Excited levels of a Cornell potential with a Gaussian contact term for strangeonium, bounded by tangent power laws

In the continuum in three dimensions, H = −2∇² + V(r), in GeV and GeV⁻¹, for two quarks of mass 0.5, with V(r) = −0.5/r + 0.18r + 0.2e^(−r²). A level (n,ℓ) has n radial nodes and angular momentum ℓ. Bound (0,5), (1,4), (2,2), (3,1), (0,6), (2,3), (0,12), (8,1) and (0,20), with errors relative to each level's kinetic energy.

Bounds are rounded outwards (lower ones down, upper ones up). Errors and gaps come from the printed numbers.

Here V′ = 0.5/r² + 0.18 − 0.4r e^(−r²) is positive, and V″ = 0.4(2r² − 1)e^(−r²) − 1/r³. If V is a convex function of h(r), each tangent c + a h lies below V and bounds every level from below, by min–max. Concavity gives upper bounds. Any contact radius t is valid. The tables round the best t, and give the tangent's a and c, the level in the potential a h, and the bound that results. Errors are measured from the middle of the node count's intervals, in the last table.

For h = r², rV″ − V′ = −1.5/r² − 0.18 + 0.8r³e^(−r²) is negative, so V is concave in h. Then a = 0.25/t³ + 0.09/t − 0.2e^(−t²) and c = 0.03(3t² − 25)/t + 0.2(1 + t²)e^(−t²). The oscillator gives E ≤ c + M√(2a), with M = 4n + 2ℓ + 3. This is best where t³V′ = 0.5t + 0.18t³ − 0.4t⁴e^(−t²) equals M².
level | M | t | a | c | level of a h | upper | error
(0,5) | 13 | 9.7 | 0.00955227 | 0.7957 | 1.7968 | 2.593 | 4.5%
(1,4) | 15 | 10.7 | 0.0086153 | 0.8929 | 1.9690 | 2.862 | 11%
(2,2) | 15 | 10.7 | 0.0086153 | 0.8929 | 1.9690 | 2.862 | 18%
(3,1) | 17 | 11.6 | 0.007919 | 0.979 | 2.139 | 3.12 | 21%
(0,6) | 15 | 10.7 | 0.0086153 | 0.8929 | 1.9690 | 2.862 | 3.8%
(2,3) | 17 | 11.6 | 0.007919 | 0.979 | 2.139 | 3.12 | 16%
(0,12) | 27 | 15.9 | 0.0057226 | 1.3838 | 2.8885 | 4.273 | 2.1%
(8,1) | 37 | 19.6 | 0.004625 | 1.726 | 3.559 | 5.29 | 21%
(0,20) | 43 | 22 | 0.0041144 | 1.9459 | 3.9006 | 5.847 | 1.3%

For h = −1/r^(3/2), rV″ + 5V′/2 = 0.25/r² + 0.45 + (0.8r³ − 1.4r)e^(−r²) is positive, so V is convex in h. Then a = √t (25 + 9t² − 20t³e^(−t²))/75 and c = (9t² − 5)/(30t) − (4t² − 3)e^(−t²)/15. By scaling, E ≥ c + 2ε(0.5a)⁴, where ε is a node-count bound for −∇² − 1/r^(3/2).
level | ε | t | a | c | level of a h | lower | error
(0,5) | −0.0000026274 | 9 | 30.16 | 2.6815 | −0.2717 | 2.409 | 16%
(1,4) | −0.0000036803 | 8.7 | 27.774 | 2.5908 | −0.2737 | 2.317 | 46%
(2,2) | −0.00002039 | 7.1 | 17.007 | 2.1065 | −0.2132 | 1.893 | 85%
(3,1) | −0.00003862 | 6.6 | 14.29 | 1.955 | −0.201 | 1.75 | 114%
(0,6) | −0.0000010193 | 10.1 | 39.9625 | 3.0135 | −0.3250 | 2.688 | 14%
(2,3) | −0.0000054596 | 8.3 | 24.78 | 2.470 | −0.257 | 2.21 | 73%
(0,12) | −0.000000023398 | 15.4 | 113.0 | 4.609 | −0.477 | 4.13 | 7.9%
(8,1) | −0.0000011117 | 10 | 39.001 | 2.983 | −0.322 | 2.66 | 135%
(0,20) | −0.0000000012827 | 21 | 244.04 | 6.2921 | −0.5687 | 5.723 | 5.0%

For h = r, V″ = 0.4(2r² − 1)e^(−r²) − 1/r³ is negative, so V is concave in h. Then a = 0.5/t² + 0.18 − 0.4t e^(−t²) and c = 0.2(1 + 2t²)e^(−t²) − 1/t. By scaling, E ≤ c + 2ε(0.5a)^(2/3), where ε is a node-count bound for −∇² + r.
level | ε | t | a | c | level of a h | upper | error
(0,5) | 6.4931 | 9.6 | 0.185425 | −0.10417 | 2.66016 | 2.5560 | 0.29%
(1,4) | 6.9993 | 10.3 | 0.184713 | −0.09709 | 2.86020 | 2.7632 | 0.80%
(2,2) | 6.8689 | 10.1 | 0.18490 | −0.0990 | 2.8088 | 2.710 | 1.8%
(3,1) | 7.4057 | 10.9 | 0.18421 | −0.0917 | 3.0208 | 2.930 | 2.5%
(0,6) | 7.156 | 10.6 | 0.184450 | −0.09434 | 2.92146 | 2.8272 | 0.21%
(2,3) | 7.5047 | 11.1 | 0.18406 | −0.0901 | 3.0595 | 2.970 | 1.3%
(0,12) | 10.645 | 15.8 | 0.1820029 | −0.063291 | 4.307327 | 4.24404 | 0.063%
(8,1) | 12.4 | 18.4 | 0.18148 | −0.0543 | 5.0078 | 4.954 | 1.3%
(0,20) | 14.553 | 22 | 0.18103306 | −0.045455 | 5.867698 | 5.82225 | 0.035%

A validated node count gives the true levels. They are shown with the gap between the best bounds above, the uncertified kinetic energy and mean radius, and the local power 1 + rV″/V′ there:
level | E between | envelope gap | ⟨T⟩ | ⟨r⟩ | power
(0,5) | 2.55341 and 2.55342 | 17% | 0.888 | 9.56 | 0.94
(1,4) | 2.75559 and 2.75560 | 47% | 0.956 | 10.3 | 0.95
(2,2) | 2.6928 and 2.6929 | 87% | 0.942 | 10.1 | 0.95
(3,1) | 2.9046 and 2.9047 | 117% | 1.01 | 10.9 | 0.95
(0,6) | 2.82510 and 2.82511 | 14% | 0.975 | 10.6 | 0.95
(2,3) | 2.9569 and 2.9570 | 75% | 1.02 | 11.1 | 0.96
(0,12) | 4.243126 and 4.243127 | 7.9% | 1.44 | 15.8 | 0.98
(8,1) | 4.9321 and 4.9322 | 137% | 1.68 | 18.4 | 0.98
(0,20) | 5.821557 and 5.821558 | 5.1% | 1.96 | 21.6 | 0.99

Of the eight steps between these levels in order of energy, the envelopes prove (2,3) < (0,12) and (8,1) < (0,20). Concavity in r² itself (Baumgartner–Grosse–Martin) puts (2,2) below (1,4), (1,4) below (0,6) and (3,1) below (2,3), in fact by 0.063, 0.070 and 0.052.